A Delsarte–Yudin test of an eigenspace embedding of the block graph of a Steiner system S(2, 5, 45) as a ground state of 1/r⁴ on S⁵³

N = 99 classical particles lie on the unit sphere in ℝ⁵⁴, and r is the chord between two. The energy E sums 1/r⁴ over all 4851 pairs, and E₀ is its minimum. The candidate is the vertices of the block graph of a Steiner system S(2, 5, 45), which is distance-regular with intersection array {50, 24; 1, 25}, projected on the eigenspace −5 of its adjacency matrix and normalized.

Bounds are rounded outwards (lower ones down, upper ones up). Unlike other decimals, differences from a bound (also as percentages) use its printed value.

A vertex has 50, 48 others at graph distances 1, 2. The eigenvalue equation for the inner products t_i at distance i reads 50t₁ = −5, 1 + 25t₁ + 24t₂ = −5t₁, so they are −1/10, 1/12. Their squares sum to 11/6 over all vertices, which confirms the dimension 99/(11/6) = 54.

With t = x·y = 1 − r²/2, a pair has f(t) = 1/(2 − 2t)². The zonal polynomials of S⁵³ are P₁ = t, P₂ = (54t² − 1)/53, P₃ = (56t³ − 3t)/53, … Decimals are calculated from unrounded values, and then rounded.
t | partners n | f | P₂ | P₃
−1/10 | 50 | 25/121 | −23/2650 | 61/13250
1/12 | 48 | 36/121 | −5/424 | −47/11448
So E/N = ½ Σ n f = 1489/121. The candidate's structure factors S_k = 1 + Σ n P_k are S₁ = 0, S₂ = 0, S₃ = 2464/2385, so it's a 2-design. Any configuration's S_k are sums of squares, and for h = Σ c_k P_k,
2E/N = 99c₀ − h(1) + Σ n (f − h) + Σ_(k≥1) c_k S_k.
A bound needs h ≤ f and c₁, c₂, … ≥ 0.

Interpolating f at its own −1/10, −1/10, 1/12, 1/12 gives Newton coefficients 25/121, 500/1331, 9600/14641, 14400/14641, and h = 34811/131769 + (56668/102487) P₁ + (99640/131769) P₂ + (95400/102487) P₃. It proves E₀/N ≥ 11.824, and misses the candidate by (c₃S₃)/2 ≈ 0.48.

In an ideal 2-design, the 98 partners would have Σt = −1, Σt² = 5/6. Radau quadrature puts them at −1 and the root of 582t + 1, that is at −1, −0.0017, with weights 0.83, 97.17. Let h touch f nearby. The divided differences of f at −1, 0, 0 are
order 0: 1/16, 1/4, 1/4
order 1: 3/16, 1/2
order 2: 5/16
Newton's products expand as
t + 1 = 1 + P₁
(t + 1)t = 1/54 + P₁ + (53/54) P₂
So h = 221/864 + (1/2) P₁ + (265/864) P₂. The slack f − h = (1/16)(t + 1)t²(7 − 5t)/(1 − t)² is nonnegative on [−1, 1). Hence E₀/N ≥ (99c₀ − h(1))/2 = (99 × 221/864 − 17/16)/2, and
12.130 ≤ E₀/N ≤ 12.306.

These bounds differ by 0.176, which is 25% of the 0.694 saved over random positions. Of the slack, 49.6% comes from t = −1/10 and 50.4% from t = 1/12.

Lower degrees give 12.00 (degree 1, contacts at −0.01).